Ground-state bootstrap of three planar rotors with nematic coupling

The angles φⱼ have period 2π, and nⱼ = −i ∂/∂φⱼ has no cut-off. H = n₁² + n₂² + n₃² + V, with
  V = −6 cos 2φ₁ + 2 cos 2φ₂ − cos 2φ₃ − 4 cos(2φ₁ − 2φ₃) − 4 cos(2φ₁ − 2φ₂) − 4 cos(2φ₂ − 2φ₃).
Bound the ground energy E₀ on both sides.

Bounds are rounded outwards (lower ones down, upper ones up). Gaps and growth factors come from the printed numbers.

The ground state is invariant under φ₃ → φ₃ + π, φ₂ → φ₂ + π, φ₁ → φ₁ + π and (φ₁, φ₂, φ₃) → (−φ₁, −φ₂, −φ₃). For an angle θ, write i[H, θ] = 2κm with [θ, m] = i, and V′ = i[m, V]. The stationarity of m sin tθ is the recursion 2κt⟨m cos tθ m⟩ = ⟨V′ sin tθ⟩ − ½κt³⟨cos tθ⟩. For instance, at t = 1:
  θ = 2φ₁: κ = 4, m = 0.5n₁, V′ = 6 sin 2φ₁ + 4 sin(2φ₁ − 2φ₃) + 4 sin(2φ₁ − 2φ₂)
    ⟨m cos θ m⟩ = 0.375 − 0.25⟨cos 2φ₁⟩ + 0.25⟨cos 2φ₂⟩ + 0.25⟨cos 2φ₃⟩ − 0.375⟨cos 4φ₁⟩ − 0.25⟨cos(4φ₁ − 2φ₃)⟩ − 0.25⟨cos(4φ₁ − 2φ₂)⟩
  θ = 2φ₁ − 2φ₃: κ = 8, m = 0.25n₁ − 0.25n₃, V′ = 3 sin 2φ₁ − 0.5 sin 2φ₃ + 4 sin(2φ₁ − 2φ₃) + 2 sin(2φ₁ − 2φ₂) + 2 sin(2φ₂ − 2φ₃)
    ⟨m cos θ m⟩ = (8 + ⟨cos 2φ₁⟩ + 6⟨cos 2φ₃⟩ − 16⟨cos(2φ₁ − 2φ₃)⟩ + 4⟨cos(2φ₁ − 2φ₂)⟩ + 4⟨cos(2φ₂ − 2φ₃)⟩ − 6⟨cos(4φ₁ − 2φ₃)⟩ − ⟨cos(2φ₁ − 4φ₃)⟩ − 8⟨cos(4φ₁ − 4φ₃)⟩ − 4⟨cos(4φ₁ − 2φ₂ − 2φ₃)⟩ − 4⟨cos(2φ₁ + 2φ₂ − 4φ₃)⟩)/64

For a real periodic F, H is the local energy ε = (H exp F)/exp F plus a positive form in the operators ∂ⱼ − ∂ⱼF. Take
  F = 0.67 cos 2φ₁ + 0.02 cos 2φ₂ + 0.3 cos 2φ₃ + 0.26 cos(2φ₁ − 2φ₃) + 0.28 cos(2φ₁ − 2φ₂) + 0.31 cos(2φ₂ − 2φ₃)
  ∂₁F = −1.34 sin 2φ₁ − 0.52 sin(2φ₁ − 2φ₃) − 0.56 sin(2φ₁ − 2φ₂)
  ∂₂F = −0.04 sin 2φ₂ + 0.56 sin(2φ₁ − 2φ₂) − 0.62 sin(2φ₂ − 2φ₃)
  ∂₃F = −0.6 sin 2φ₃ + 0.52 sin(2φ₁ − 2φ₃) + 0.62 sin(2φ₂ − 2φ₃)
  ε = −2.047 − 3.6544 cos 2φ₁ + 0.9576 cos 2φ₂ − 0.5216 cos 2φ₃ + 0.8978 cos 4φ₁ − 2.2672 cos(2φ₁ − 2φ₃) − 2.0824 cos(2φ₁ − 2φ₂) + 0.0008 cos 4φ₂ − 1.8112 cos(2φ₂ − 2φ₃) + 0.18 cos 4φ₃ + 0.6968 cos(4φ₁ − 2φ₃) + 0.7504 cos(4φ₁ − 2φ₂) + 0.312 cos(2φ₁ − 4φ₃) + 0.0224 cos(2φ₁ − 4φ₂) + 0.0248 cos(4φ₂ − 2φ₃) + 0.372 cos(2φ₂ − 4φ₃) + 0.2704 cos(4φ₁ − 4φ₃) + 0.2912 cos(4φ₁ − 2φ₂ − 2φ₃) + 0.3136 cos(4φ₁ − 4φ₂) + 0.3224 cos(2φ₁ + 2φ₂ − 4φ₃) + 0.3472 cos(2φ₁ − 4φ₂ + 2φ₃) + 0.3844 cos(4φ₂ − 4φ₃)
A sum of squares proves ε ≥ −8, so E₀ ≥ −8.

At level L, an operator O combines products of up to L of V's exponentials, and of up to L − 1 with one nⱼ. Every state has ⟨O†O⟩ ≥ 0, and the ground state is stationary and has ⟨O†[H, O]⟩ ≥ 0 too. The least and greatest ⟨H⟩ that they allow bound E₀, by exactly checked semidefinite duals. The gap is from the lower bound to the best trial energy, relative to the energy gained from V, −E₀ ≈ 6.46.

L | operators | lower, from ⟨O†O⟩ alone | lower | upper | gap | seconds
1 | 16 | −7.85 | −7.45 | none | 0.15 | 0.2
2 | 94 | −6.61 | −6.482 | −3.53 | 0.0034 | 31

Trial states give E₀ ≤ −5.66 (a product state) and E₀ ≤ −6.460 (all |nⱼ| ≤ 13). With constraints left out at level 2:

restriction | lower | distance from the best trial energy grows by
no exponential multiplies an nⱼ | −6.74 | ×13
only multiples of one term's angle | −6.520 | ×2.7
no new operator uses 2φ₃ | −6.512 | ×2.4

The constraints bound other means too. The last two columns are uncertified.

mean of | certified at level 2, with ⟨H⟩ ≤ the trial energy | an optimum of ⟨O†O⟩ ≥ 0 at level 1 | product state
cos(2φ₁ − 2φ₂) | [0.505, 0.562] | 0.57 | 0.48
cos(2φ₁ − 2φ₃) | [0.589, 0.624] | 0.63 | 0.56
cos(2φ₂ − 2φ₃) | [0.512, 0.566] | 0.58 | 0.44
cos 2φ₁ | [0.716, 0.739] | 0.73 | 0.79

Second-order perturbation theory gives −8.13, which is provably too low. The harmonic approximation min V + ½Σω, with min V ≈ −17 and ω ≈ 2.61, 9.64, 11.50, gives −5.125, which is provably too high.